Bounds on the spread of a 10σ hole in HSiAs

HSiAs is linear, in the order H–Si–As along z. It has Si–H = 1.49 Å and Si–As = 2.06 Å. Ĥ is the Coulomb Hamiltonian of 10 electrons (38 more are frozen) in 9 orbitals: 10σ² 11σ² 12σ² 5π⁴ of Hartree–Fock (RHF) in cc-pVDZ, and the 4 virtual combinations closest to the STO-3G space. Its rounded integrals define a finite-basis problem, not the continuum one. Energies are in eV, with totals counted from E(RHF) = −2523.616 Eh. The Fock levels are 10σ −21.64 (60% on As), 11σ −17.31 (42% on Si), 12σ −11.37 (61% on As), 5π −8.41 (61% on As), 6π 3.77 (61% on Si), 13σ 4.89 and 14σ 17.05 (57% on Si). Percentages are uncertified weights of orbitals on atoms and, below, of vectors in excitations i → a of the RHF determinant (only the largest are listed).

ψ is the lowest of 1436 ¹A₁ states (in C₂v). An electron is suddenly removed from 10σ. Bound the probability F(t) that the ion is left less than t above ψ, from k Lanczos steps on the normalized hole state. Their diagonal and off-diagonal elements a_k and b_k are fixed by its first 2k energy moments (ψ comes from an untimed, verified diagonalization). Bounds are rounded outwards. Widths are taken from the printed bounds; other table entries, intermediate steps and diagnostics use unrounded values.

The 10σ spin orbital has occupation 0.9942, and its hole spreads over 2308 ²A₁ states with mean a₁ = 21.747, against Koopmans' 21.64. The variance, b₁² = 4.132², is 24% 11σ 5π → 6π, 14% 12σ 5π → 6π and 12% 11σ 12σ → 13σ. By Cantelli, F(14) ≤ 4.132²/(4.132² + 7.747²) ≈ 0.222 and F(38) ≥ 16.253²/(4.132² + 16.253²) ≈ 0.939.

With a₂ = 29.388 and b₂ = 11.021, the orthonormal polynomials at t = 26 are p₁ = 4.253/4.132 = 1.0293 and p₂ = (−3.388×1.0293 − 4.132)/11.021 = −0.6913. So a line at 26 can hold at most 1/(1 + 1.0293² + 0.6913²) ≈ 0.395. It does so when the Lanczos matrix is extended to 3×3 with the diagonal element 26 − 11.021×1.0293/(−0.6913) ≈ 42.4, which gives the rounded weights 0.5999 at 18.7, 0.3942 at 26 and 0.0059 at 48.9. By the Chebyshev–Markov–Stieltjes inequalities, its weight below t, without and with that line, encloses the true one: F(26) is in [0.599, 0.995]. No gap is needed.

The chain goes on with (a, b) = (38.4, 14.2), (47.0, 19.8), …, and 32 steps take 160 ms. The table bounds F(t), and its last row the most that any cell of a fine partition of the energy axis can hold:
t | k = 1 | k = 2 | k = 4 | k = 8 | k = 16 | k = 32
14 | [0, 0.222] | [0, 0.105] | [0, 0.048] | [0, 0.039] | [0.001, 0.016] | [0.002, 0.003]
18 | [0, 0.549] | [0, 0.468] | [0, 0.453] | [0.013, 0.375] | [0.040, 0.300] | [0.051, 0.165]
20 | [0, 0.849] | [0, 0.849] | [0.055, 0.716] | [0.085, 0.661] | [0.194, 0.526] | [0.335, 0.404]
22 | [0.003, 1] | [0.112, 0.963] | [0.208, 0.910] | [0.272, 0.859] | [0.348, 0.774] | [0.374, 0.680]
24 | [0.228, 1] | [0.398, 0.985] | [0.421, 0.978] | [0.495, 0.959] | [0.612, 0.924] | [0.745, 0.882]
26 | [0.514, 1] | [0.599, 0.995] | [0.661, 0.988] | [0.717, 0.979] | [0.812, 0.953] | [0.847, 0.929]
30 | [0.799, 1] | [0.802, 1] | [0.882, 0.995] | [0.908, 0.991] | [0.929, 0.986] | [0.949, 0.979]
38 | [0.939, 1] | [0.957, 1] | [0.969, 1] | [0.978, 0.999] | [0.984, 0.996] | [0.987, 0.995]
any one line | ≤ 1 | ≤ 0.93 | ≤ 0.71 | ≤ 0.61 | ≤ 0.48 | ≤ 0.41

Diagonalization (uncertified) finds the main lines 0.21 at 18.25 (27% 11σ 5π → 6π), 0.10 at 18.81 (20% 11σ 5π → 6π), 0.15 at 22.24 (20% 12σ 5π² → 6π²) and 0.14 at 22.68 (16% 12σ 5π² → 6π²). The widest interval left, at t = 22, is 0.24 eV from the line at 22.24. At k = 16, the moments prove that no state of the ion holds half of the 10σ hole, so the orbital picture fails for it.

For each hole, the same bounds on F at a window's two ends bound the weight in it:
hole | occupation | a₁ | b₁ | k | heaviest Ritz line | window | weight in it
10σ | 0.994 | 21.75 | 4.13 | 32 | 0.388 at 22.27 | 20 to 24 | [0.342, 0.547]
11σ | 0.987 | 17.41 | 4.38 | 32 | 0.387 at 16.11 | 14 to 18 | [0.802, 0.814]
12σ | 0.980 | 11.84 | 4.10 | 32 | 0.943 at 10.96 | 9 to 13 | [0.942, 0.943]
5π | 0.965 | 9.03 | 2.55 | 32 | 0.980 at 8.69 | 7 to 11 | [0.980, 0.981]